Temple's bound for an excited level of BeLiH₂⁸⁺ as a piece of the square lattice

Nuclei 1–4, of charges 3, 1, 4, 1, are fixed in the xy plane at (0,0), (0,1), (1,1) and (2,1). An electron in ℝ³, at distances r₁, …, r₄ from them, has H = −½Δ − 3/r₁ − 1/r₂ − 4/r₃ − 1/r₄ in atomic units. We enclose the lowest level E that transforms like z under Cs, about the centroid, from a trial function's mean ⟨H⟩ and variance σ².

Bounds are rounded outwards (lower ones down, upper ones up), and gaps come from the printed numbers. Each basis's ⟨H⟩ and Eckart's numerator are rounded up, and ρ and Eckart's denominator down.

The point group is Cs, and no two sites are equivalent. The distances, which the sums use unrounded, are
site | to 1 | to 2 | to 3 | to 4 | others' charge/distance, summed
1 | 0 | 1 | 1.41 | 2.24 | 4.28
2 | 1 | 0 | 1 | 2 | 7.50
3 | 1.41 | 1 | 0 | 1 | 4.12
4 | 2.24 | 2 | 1 | 0 | 5.84

All trial functions below have E's symmetry. If ρ is at most the next level of that symmetry, then ⟨(H−E)(H−ρ)⟩ ≥ 0, so E ≥ ⟨H⟩ − σ²/(ρ − ⟨H⟩) once ⟨H⟩ < ρ. Birman–Schwinger with N Sturmian shells on each of the 4 sites and a bounded tail certifies these floors under the first three such levels:
N | lowest | second | third | time
2 | −6.87 | −6.09 | −4.97 | 20 ms
4 | −5.66 | −4.30 | −3.56 | 10 ms
6 | −5.58 | −4.14 | −3.50 | 30 ms
8 | −5.57 | −4.11 | −3.49 | 90 ms
12 | −5.56 | −4.10 | −3.49 | 1.5 s
13 | −5.558 | −4.098 | −3.485 | 3.0 s
So take ρ = −4.1.

Now give each site Gaussians with exponents 0.06×2.5ʲ, j = 0–16 for p, 0–7 for d and 2–5 for f, and keep their combinations of that symmetry; the interval integrals take 3.5 s. Temple uses the Ritz vector, and Lehmann's bound is Temple's maximized over the basis, which grows in j or in angular momentum, whichever gives the smaller σ². The split is the percentage of σ² within 0.05 of a site, from 0.05 to 0.5, and beyond 0.5 (uncertified).
basis | size | ⟨H⟩ | σ² ≤ | split | Temple | Lehmann | its gap/(−E)
p, j≤4 | 20 | −5.463 | 1.06 | 1/63/36 | −6.25 | −6.10 | 11%
p, j≤6 | 28 | −5.490 | 0.395 | 4/30/66 | −5.78 | −5.71 | 4.0%
pd, j≤6 | 84 | −5.5528 | 0.133 | 12/62/26 | −5.645 | −5.631 | 1.4%
pd, j≤8 | 100 | −5.5532 | 0.0453 | 12/14/74 | −5.585 | −5.579 | 0.46%
pdf, j≤8 | 148 | −5.55611 | 0.0103 | 57/22/21 | −5.5632 | −5.5623 | 0.11%
pdf, j≤11 | 160 | −5.55611 | 0.00277 | 6/14/80 | −5.5581 | −5.5577 | 0.029%
pdf, j≤16 | 180 | −5.55611 | 0.00265 | 1/15/84 | −5.5580 | −5.5576 | 0.027%
In the last row Temple's bound is 0.00265/1.46 ≈ 0.0018 under ⟨H⟩, and doesn't beat the Sturmian floor −5.558.

Raising the top exponent from 92 to 1431 divides σ² by 3.7 and lifts Temple's bound by 0.0051, while the unrounded ⟨H⟩ moves by 5×10⁻⁶.

Leaving out some of the 180 functions moves the two unrounded bounds as follows:
left out | ⟨H⟩ rises by | Lehmann falls by
j>8 | 4.9×10⁻⁶ | 0.0047
exponents up to 0.15 | 8.2×10⁻⁶ | 4.6×10⁻⁵
d | 0.030 | 0.012
f | 0.0029 | 0.011
those on {1} | 0.016 | 0.011
those on {2} | 0.0011 | 0.0066
those on {3} | 0.11 | 0.11
those on {4} | 0.00021 | 0.0019

The second level's floor from N = 2, −6.09, is under E itself and can't serve as ρ. With ρ = −4.3 from N = 4, Temple's last gap would be 0.0021 in place of 0.0018. Lehmann's method with two levels under ρ = −3.49 gives E ≥ −5.5572. Its floor for the second level of this symmetry, with the second Ritz value, puts that level in [−4.0975, −4.0960], which is [1.4586, 1.4612] above E. By Eckart's inequality, at most (⟨H⟩ − E)/(ρ − E) ≤ 0.0011/1.45 ≤ 0.00076 of the last Ritz vector's squared norm lies outside the true state. Altogether −5.5572 ≤ E ≤ −5.55611.